Bounding H² instead of H: a cluster–Ising model on an open chain of three sites

Each site has a spin ½ with Pauli matrices X, Y, Z, and a string is a product of these. Enclose the lowest eigenvalue E₀ of
  (a) H = −2X₁Z₂ − 3Z₁X₂Z₃ − Z₂X₃ + Z₁Z₂ + Z₂Z₃
  (b) H = −X₁Z₂ − 2Z₁X₂Z₃ − Z₂X₃ − Z₁Z₂ − 3Z₂Z₃
  (c) H = −X₁Z₂ − Z₁X₂Z₃ − Z₂X₃ − 2Z₁Z₂ − 2Z₂Z₃

Bounds, including intermediate ones, are rounded outwards (lower ones down, upper ones up). Percentages come from the rounded numbers as printed.

(a) A sum Σ aP of mutually anticommuting strings squares to Σ a², so it is at least −√(Σ a²). Splitting the terms into such groups,
  −2X₁Z₂ + Z₁Z₂ ≥ −√(4 + 1) = −√5
  −3Z₁X₂Z₃ + Z₂Z₃ ≥ −√(9 + 1) = −√10
  −Z₂X₃ ≥ −1
and E₀ ≥ −1 − √5 − √10 ≥ −6.3984.

In H², only commuting pairs leave cross terms:
  2(−2X₁Z₂)(−3Z₁X₂Z₃) = 12Y₁Y₂Z₃
  2(−2X₁Z₂)(−Z₂X₃) = 4X₁X₃
  2(−2X₁Z₂)(Z₂Z₃) = −4X₁Z₃
  2(−3Z₁X₂Z₃)(−Z₂X₃) = 6Z₁Y₂Y₃
  2(−Z₂X₃)(Z₁Z₂) = −2Z₁X₃
  2(Z₁Z₂)(Z₂Z₃) = 2Z₁Z₃
So H² = 16 + 12Y₁Y₂Z₃ + 4X₁X₃ − 4X₁Z₃ + 6Z₁Y₂Y₃ − 2Z₁X₃ + 2Z₁Z₃.

Grouping again,
  −2Z₁X₃ + 6Z₁Y₂Y₃ ≤ √(4 + 36) = 2√10
  −4X₁Z₃ + 2Z₁Z₃ + 12Y₁Y₂Z₃ ≤ √(16 + 4 + 144) = 2√41
  4X₁X₃ ≤ 4
Thus H² ≤ 20 + 2√10 + 2√41 and E₀ ≥ −6.2555.

Squaring once more helps. B = H² − 16 has B² = 220 + 96Z₁Y₂Y₃ + 144X₁X₃ + 48X₁Y₂Y₃ + 48Y₁Y₂Z₃ + 48Y₁Y₂X₃, where
  144X₁X₃ + 48Y₁Y₂X₃ ≤ √(20736 + 2304) = 48√10
  48X₁Y₂Y₃ + 96Z₁Y₂Y₃ ≤ √(2304 + 9216) = 48√5
  48Y₁Y₂Z₃ ≤ 48
so B ≤ 22.9592 and E₀ ≥ −6.2418.

For an upper bound, take the state (unnormalized, with Z = 1 on ↑):
  3|↑↑↑⟩ + 4|↑↑↓⟩ + 5|↑↓↑⟩ − 4|↑↓↓⟩ + 4|↓↑↑⟩ + 5|↓↑↓⟩ − 4|↓↓↑⟩ + 3|↓↓↓⟩ on sites 1, 2 and 3, with ⟨X₁Z₂⟩ = ⟨Z₂X₃⟩ = 32/33, ⟨Z₁Z₂⟩ = ⟨Z₂Z₃⟩ = −8/33, ⟨Z₁X₂Z₃⟩ = 31/33
This gives ⟨H⟩ = −2·(32/33) − 3·(31/33) − 32/33 − 8/33 − 8/33 = −205/33 ≤ −6.2121.

Hence −6.2418 ≤ E₀ ≤ −6.2121, a gap of 0.48% of the trial energy's depth below the spectrum's mean (at 0). Numerically (uncertified) E₀ ≈ −6.2273, so the upper bound has 51% of the slack.

(b) Grouping the terms,
  −X₁Z₂ − Z₁Z₂ ≥ −√(1 + 1) = −√2
  −2Z₁X₂Z₃ − 3Z₂Z₃ ≥ −√(4 + 9) = −√13
  −Z₂X₃ ≥ −1
and E₀ ≥ −1 − √2 − √13 ≥ −6.0198.

The cross terms are
  2(−X₁Z₂)(−2Z₁X₂Z₃) = 4Y₁Y₂Z₃
  2(−X₁Z₂)(−Z₂X₃) = 2X₁X₃
  2(−X₁Z₂)(−3Z₂Z₃) = 6X₁Z₃
  2(−2Z₁X₂Z₃)(−Z₂X₃) = 4Z₁Y₂Y₃
  2(−Z₂X₃)(−Z₁Z₂) = 2Z₁X₃
  2(−Z₁Z₂)(−3Z₂Z₃) = 6Z₁Z₃
So H² = 16 + 4Y₁Y₂Z₃ + 2X₁X₃ + 6X₁Z₃ + 4Z₁Y₂Y₃ + 2Z₁X₃ + 6Z₁Z₃.

Grouping again,
  2Z₁X₃ + 4Z₁Y₂Y₃ ≤ √(4 + 16) = 2√5
  6X₁Z₃ + 6Z₁Z₃ + 4Y₁Y₂Z₃ ≤ √(36 + 36 + 16) = 2√22
  2X₁X₃ ≤ 2
Thus H² ≤ 18 + 2√5 + 2√22 and E₀ ≥ −5.6439.

Squaring once more helps. B = H² − 16 has B² = 112 + 16Z₁Y₂Y₃ + 32X₁X₃ − 16X₁Y₂Y₃ + 16Y₁Y₂Z₃ − 48Y₁Y₂X₃, where
  32X₁X₃ − 48Y₁Y₂X₃ ≤ √(1024 + 2304) = 16√13
  −16X₁Y₂Y₃ + 16Z₁Y₂Y₃ ≤ √(256 + 256) = 16√2
  16Y₁Y₂Z₃ ≤ 16
so B ≤ 14.4332 and E₀ ≥ −5.5167.

For an upper bound, take the state:
  3|↑↑↑⟩ + |↑↑↓⟩ + |↑↓↑⟩ − 2|↑↓↓⟩ + 2|↓↑↑⟩ + |↓↑↓⟩ − |↓↓↑⟩ + 3|↓↓↓⟩ on sites 1, 2 and 3, with ⟨X₁Z₂⟩ = 14/15, ⟨Z₁Z₂⟩ = 1/3, ⟨Z₂X₃⟩ = ⟨Z₁X₂Z₃⟩ = 2/3, ⟨Z₂Z₃⟩ = 11/15
This gives ⟨H⟩ = −14/15 − 2·(2/3) − 2/3 − 1/3 − 3·(11/15) = −82/15 ≤ −5.4666.

Hence −5.5167 ≤ E₀ ≤ −5.4666, a gap of 0.92% of the trial energy's depth below the spectrum's mean (at 0). Numerically E₀ ≈ −5.4897, so the lower bound has 54% of the slack.

(c) Grouping the terms,
  −2Z₁Z₂ − Z₁X₂Z₃ ≥ −√(4 + 1) = −√5
  −Z₂X₃ − 2Z₂Z₃ ≥ −√(1 + 4) = −√5
  −X₁Z₂ ≥ −1
and E₀ ≥ −1 − 2√5 ≥ −5.4722.

The cross terms are
  2(−X₁Z₂)(−Z₁X₂Z₃) = 2Y₁Y₂Z₃
  2(−X₁Z₂)(−Z₂X₃) = 2X₁X₃
  2(−X₁Z₂)(−2Z₂Z₃) = 4X₁Z₃
  2(−Z₁X₂Z₃)(−Z₂X₃) = 2Z₁Y₂Y₃
  2(−Z₂X₃)(−2Z₁Z₂) = 4Z₁X₃
  2(−2Z₁Z₂)(−2Z₂Z₃) = 8Z₁Z₃
So H² = 11 + 2Y₁Y₂Z₃ + 2X₁X₃ + 4X₁Z₃ + 2Z₁Y₂Y₃ + 4Z₁X₃ + 8Z₁Z₃.

Grouping again,
  4Z₁X₃ + 8Z₁Z₃ + 2Z₁Y₂Y₃ ≤ √(16 + 64 + 4) = 2√21
  4X₁Z₃ + 2Y₁Y₂Z₃ ≤ √(16 + 4) = 2√5
  2X₁X₃ ≤ 2
Thus H² ≤ 13 + 2√5 + 2√21 and E₀ ≥ −5.1612.

Squaring once more helps. B = H² − 11 has B² = 108 + 8Z₁Y₂Y₃ + 8X₁X₃ − 16X₁Y₂Y₃ + 8Y₁Y₂Z₃ − 16Y₁Y₂X₃, where
  −16Y₁Y₂X₃ + 8Y₁Y₂Z₃ ≤ √(256 + 64) = 8√5
  −16X₁Y₂Y₃ + 8Z₁Y₂Y₃ ≤ √(256 + 64) = 8√5
  8X₁X₃ ≤ 8
so B ≤ 12.3198 and E₀ ≥ −4.8291.

For an upper bound, take the state:
  6|↑↑↑⟩ + 2|↑↑↓⟩ + |↑↓↑⟩ − 2|↑↓↓⟩ + 2|↓↑↑⟩ + |↓↑↓⟩ − 2|↓↓↑⟩ + 6|↓↓↓⟩ on sites 1, 2 and 3, with ⟨X₁Z₂⟩ = ⟨Z₂X₃⟩ = 28/45, ⟨Z₁Z₂⟩ = ⟨Z₂Z₃⟩ = 7/9, ⟨Z₁X₂Z₃⟩ = 4/9
This gives ⟨H⟩ = −28/45 − 4/9 − 28/45 − 2·(7/9) − 2·(7/9) = −24/5 = −4.8.

Hence −4.8291 ≤ E₀ ≤ −4.8, a gap of 0.61% of the trial energy's depth below the spectrum's mean (at 0). Numerically E₀ ≈ −4.8064, so the lower bound has 78% of the slack.